Weighted clusters for the spin-1 Heisenberg model on a 1/8-depleted square lattice, J = (1, 0.3, 0.8)

Spins 1 sit on an infinite square lattice with 1/8 of its sites removed. Its 2D cell has seven sites (A1, A2, B, C1 to C4), and C3(0,1) is C3 shifted by (0,1) cells. Each cell's twelve bonds form three symmetry classes:
class 1, J₁ = 1: A1–C1, A1–C2, A2–C3, A2–C4 (making three-site paths)
class 2, J₂ = 0.3: B–C1, B–C2, B–C3(0,1), B–C4(0,1) (making four-arm stars)
class 3, J₃ = 0.8: A1–C3, A1–C4(−1,0), A2–C1, A2–C2(1,0) (making three-site paths)
H = Σ J Sᵢ·Sⱼ counts each bond once, with ħ = 1. Bound the ground-state energy per site, e.

Bounds are rounded outwards (lower ones down, upper ones up). Gaps and percentages come from the printed numbers.

Let c₁, c₂, c₃ be the means of ⟨S·S⟩ over each class. Then e = (4/7)c₁ + (6/35)c₂ + (16/35)c₃. Adding angular momenta shows 2c₁ + c₃ ≥ −4 on a three-arm star (A1, C1, C2, C3), 2c₁ + 2c₃ ≥ −5 on a four-arm star (A1, C1, C2, C3, C4(−1,0)) and 4c₂ ≥ −5 on a four-arm star (B, C1, C2, C3(0,1), C4(0,1)). Multiplying by 4/35, 6/35 and 3/70 and summing gives e ≥ −1.5286.

Any state bounds e from above. These repeat a unit along the given cell vectors, perhaps with commuting or disjoint gates on top, so that interval arithmetic can evaluate them on the infinite lattice.
optimized unit | repeated by | e ≤
seven unentangled spins | (1,0) (0,1) | −1.2 + 10⁻⁶
seven spins with 12 commuting gates exp(−iθSᶻSᶻ), one a bond, in local axes | (1,0) (0,1) | −1.3937
two 10-site and one 1-site cluster | (2,1) (1,−1) | −1.3908
two 10-site and one 1-site cluster joined by three 3-site and three 2-site gates | (2,−1) (1,1) | −1.4258

For Anderson's cluster bound, spread one cell's total couplings, 4 for c₁, 1.2 for c₂ and 3.2 for c₃, over the matching terms in a cluster, to make an operator W. Averaged over its symmetry copies, ⟨W⟩ = 7e in the ground state, so e ≥ λ/7 for its lowest eigenvalue λ. The weights can be tuned, and other terms added with weights that cancel over equivalent places, since neither changes that average. These are five of 38 clusters tried with tuned weights, each the best trade-off of bound and simplicity in its size range, except IV, picked as a weaker contrast:
I, a class-3 bond with three of its five neighbours: A1, C3, C1, B(0,−1), C2
II, A1 with its four neighbours and one further site: A1, C1, C2, B, C3, C4(−1,0)
III, A1 with its four neighbours and three further sites: A1, C1, C2, B, C3, C4(−1,0), C3(0,1), C4(0,1)
IV, a square with four of its six neighbours: A1, C1, A2, C3, B, B(0,−1), C2, C4
V, a square with its six neighbours: A1, C1, A2, C3, B, B(0,−1), C2, C4, C2(1,0), C4(−1,0)

The table has certified lower bounds on e, with the number of free weights in brackets. The gap is from a row's best bound to the best trial state's energy, relative to that energy's magnitude, 1.4258.
cluster | sites | bonds by class | equal weights | tuned weights | added pair terms | added four-site terms | gap | seconds
I | 5 | 2+1+1 | −1.6267 | −1.6267 (1) | −1.6267 (2) | none free | 14% | <0.1
II | 6 | 2+2+2 | −1.5168 | none free | none free | none free | 6.4% | <0.1
III | 8 | 2+4+2 | −1.4931 | −1.4915 (1) | −1.4915 (4) | −1.4914 (7) | 4.6% | 0.6
IV | 8 | 4+4+2 | −1.5866 | −1.5615 (2) | −1.5615 (4) | −1.5615 (5) | 9.5% | 0.8
V | 10 | 4+4+4 | −1.4913 | −1.4848 (3) | −1.4830 (12) | not run | 4.0% | 28
On V, tuned weights close 9.9% of the gap from −1.4913 and added pair terms 2.7%. The 6 sites of II beat the 8 of IV by 0.0447.

Number the sites of III from 1 to 8. Each row's terms share its weight evenly.
for | terms | equal weight | mean in a ground state of that W | tuned weight
c₁ | 1–2, 1–3 | 4 | −1.290 | 4
c₂ | 2–4, 3–4 | 0.6 | −1.118 | 0.7
c₂ | 4–7, 4–8 | 0.6 | −1.298 | 0.5
c₃ | 1–5, 1–6 | 3.2 | −1.201 | 3.2
Equal weights let c₂ be −1.298 on 4–7 but −1.118 on the equivalent 2–4. Tuning gives these two terms the weights 0.25 and 0.35, and both means become −1.205 in a mixture of the tuned W's lowest states. For total Sᶻ = 2, 3, 4, 5, 6, W's lowest levels are −10.4404, −10.4404, −10.4404, −9.3050, −7.8844, and no other sector goes below the least of them. With these rounded weights, interval Cholesky factorization proves W ≥ −10.4405, so e ≥ −1.4915.

The best lower bound is the table's entry for V with added pair terms, whose certificate isn't printed. So −1.4830 ≤ e ≤ −1.4258, which is 0.2258 to 0.2830 below the unentangled state's −1.2. Quantum Monte Carlo on 840 sites at temperature 1/20 gives an uncertified −1.4424 ± 0.0003, 71% of the way from the lower bound to the upper.
uncertified mean | optimum of cluster V | best trial state | difference × coefficient in e
c₁ | −1.2788 | −1.2695 | 0.0053
c₂ | −1.2995 | −1.0220 | 0.0476
c₃ | −1.1582 | −1.1489 | 0.0043
The last column adds up to 0.0572, which is cluster V's gap.

Retuning cluster III, without added terms, at other values of J₂ gives these bounds, beside its uncertified means:
J₂ | e ≥ | c₁ | c₂ | c₃
−0.3 | −1.4497 | −1.28 | 0.95 | −1.21
−0.1 | −1.3419 | −1.29 | 0.93 | −1.20
0.1 | −1.3551 | −1.30 | −1.18 | −1.20
0.5 | −1.6300 | −1.28 | −1.22 | −1.20
0.7 | −1.7695 | −1.27 | −1.22 | −1.21
1.1 | −2.0500 | −1.27 | −1.23 | −1.21
Used as a trial state at another J₂, the original ground state has energy e + ((4/7)c₂)(J₂ − 0.3), which can't be below that row's bound. Since e ≤ −1.4258, J₂ = 1.1 gives c₂ ≥ (−2.0500 + 1.4258)/(16/35) ≥ −1.366 and J₂ = 0.1 gives c₂ ≤ (−1.3551 + 1.4258)/(−4/35) ≤ −0.618.